A waveguide of width 5 with three bulges

x | 0 | 1 | 3 | 7 | 13 | 15 | 17 | 20 | 21 | 25 | 27 | 33 | 35
ceiling | 5 | 7 | 6 | 5 | 6 | 8 | 6 | 6 | 3 | 5 | 4 | 6 | 5
floor | 0 | 0 | 0 | 0 | 0 | 0 | 0 | 0 | 0 | 0 | 0 | 0 | 0

Two hard walls run straight between these heights, and level beyond them. Bound the eigenvalues λₙ of −∇² below the continuum.

Bounds are rounded outwards (lower ones down, upper ones up), and all levels with the potential V are rounded down. Gaps and percentages come from the printed numbers.

The continuum's edge is π²/25 = 0.3947842. A cross-section of width w costs at least V = π²/w², so the lowest level of −f″ + Vf is a lower bound. Trial states f(x) times the local transverse ground state instead see W = V + (π²(a² + ab + b²)/3 + (a − b)²/4)/w², where a and b are the floor's and ceiling's slopes. So every level of −f″ + Wf is an upper bound (Born–Huang).

x | w | a, b | Ww²
0 to 1 | 5 to 7 | 0, 2 | 7π²/3 + 1 = 24.03
1 to 3 | 7 to 6 | 0, −1/2 | 13π²/12 + 1/16 = 10.75
3 to 7 | 6 to 5 | 0, −1/4 | 49π²/48 + 1/64 = 10.09
7 to 13 | 5 to 6 | 0, 1/6 | 109π²/108 + 1/144 = 9.968
13 to 15 | 6 to 8 | 0, 1 | 4π²/3 + 1/4 = 13.41
15 to 17 | 8 to 6 | 0, −1 | 4π²/3 + 1/4 = 13.41
17 to 20 | 6 | 0, 0 | π² = 9.870
20 to 21 | 6 to 3 | 0, −3 | 4π² + 9/4 = 41.73
21 to 25 | 3 to 5 | 0, 1/2 | 13π²/12 + 1/16 = 10.75
25 to 27 | 5 to 4 | 0, −1/2 | 13π²/12 + 1/16 = 10.75
27 to 33 | 4 to 6 | 0, 1/3 | 28π²/27 + 1/36 = 10.26
33 to 35 | 6 to 5 | 0, −1/2 | 13π²/12 + 1/16 = 10.75

At the energy edge − κ², the solution that decays on the left starts with f′/f = κ. By Sturm, a level lies lower exactly if f has a node or ends with f′/f < −κ. In unit steps, integrate with each step's least V at κ = 0.37, and with its largest W at κ = 0.2. The integration carries unrounded values.

to x | w there | least V | f′/f | largest W | f′/f
1 | 7 | 0.201 | 0.227 | 0.961 | 0.606
2 | 13/2 | 0.201 | 0.138 | 0.255 | 0.309
3 | 6 | 0.234 | 0.099 | 0.299 | 0.191
4 | 23/4 | 0.274 | 0.105 | 0.305 | 0.118
5 | 11/2 | 0.299 | 0.132 | 0.334 | 0.086
6 | 21/4 | 0.326 | 0.176 | 0.366 | 0.090
7 | 5 | 0.358 | 0.233 | 0.404 | 0.127
8 | 31/6 | 0.370 | 0.278 | 0.399 | 0.151
9 | 16/3 | 0.347 | 0.287 | 0.373 | 0.148
10 | 11/2 | 0.326 | 0.276 | 0.350 | 0.125
11 | 17/3 | 0.307 | 0.256 | 0.330 | 0.088
12 | 35/6 | 0.290 | 0.229 | 0.310 | 0.040
13 | 6 | 0.274 | 0.200 | 0.293 | −0.023
14 | 7 | 0.201 | 0.118 | 0.372 | −0.005
15 | 8 | 0.154 | 0.010 | 0.274 | −0.089
16 | 7 | 0.154 | −0.097 | 0.274 | −0.190
17 | 6 | 0.201 | −0.171 | 0.372 | −0.212
18 | 6 | 0.274 | −0.187 | 0.274 | −0.377
19 | 6 | 0.274 | −0.209 | 0.274 | −0.752
20 | 6 | 0.274 | −0.244 | 0.274 | −3.674
21 | 3 | 0.274 | −0.301 | 4.636 | node
22 | 7/2 | 0.806 | 0.221 | 1.195 | –
23 | 4 | 0.617 | 0.453 | 0.878 | –
24 | 9/2 | 0.487 | 0.469 | 0.672 | –
25 | 5 | 0.395 | 0.414 | 0.531 | –
26 | 9/2 | 0.395 | 0.390 | 0.531 | –
27 | 4 | 0.487 | 0.443 | 0.672 | –
28 | 13/3 | 0.526 | 0.490 | 0.641 | –
29 | 14/3 | 0.453 | 0.461 | 0.547 | –
30 | 5 | 0.395 | 0.411 | 0.471 | –
31 | 16/3 | 0.347 | 0.356 | 0.411 | –
32 | 17/3 | 0.307 | 0.299 | 0.361 | –
33 | 6 | 0.274 | 0.243 | 0.320 | –
34 | 11/2 | 0.274 | 0.209 | 0.356 | –
35 | 5 | 0.326 | 0.229 | 0.430 | –

The first ends above −0.37 with no node, so no level is below 0.2578. The second has a node, so λ₁ ≤ 0.3548. These and finer steps give these levels, where with V only the first is a bound:

step | levels with V | with W
1 | 0.2623, 0.3182, 0.3704 | 0.3535
1/4 | 0.2767, 0.3323, 0.3815 | 0.3332, 0.38704, 0.3947264
1/32 | 0.2814, 0.3368, 0.3845 | 0.3277, 0.3813, 0.39378

Cutting off a lead 1.5 widths down with a Robin wall of coefficient κ leaves a tail that costs at least its threshold minus κ². So λₙ is at least the smaller of that and the cut region's n-th level, which finite elements bound by Lehmann–Goerisch. The same functions, with tails that decay at the rate κ, give upper bounds. Binding is the edge minus the upper bound.

n | κ | lower | upper | binding/edge | gap/binding
1 | 0.3035 | 0.302586 | 0.302594 | 23.4% | 0.0087%
2 | 0.1986 | 0.355280 | 0.355305 | 10.0% | 0.063%
3 | 0.06364 | 0.390730 | 0.390733 | 1.03% | 0.074%

Neumann cuts at x = 0 and 35 leave level 4 at or above 0.4474, so exactly three levels lie below the edge. Of the binding energies of the first three, in steps of 1/32, V gives 123%, 147% and 254%, and W gives 73%, 34% and 25%.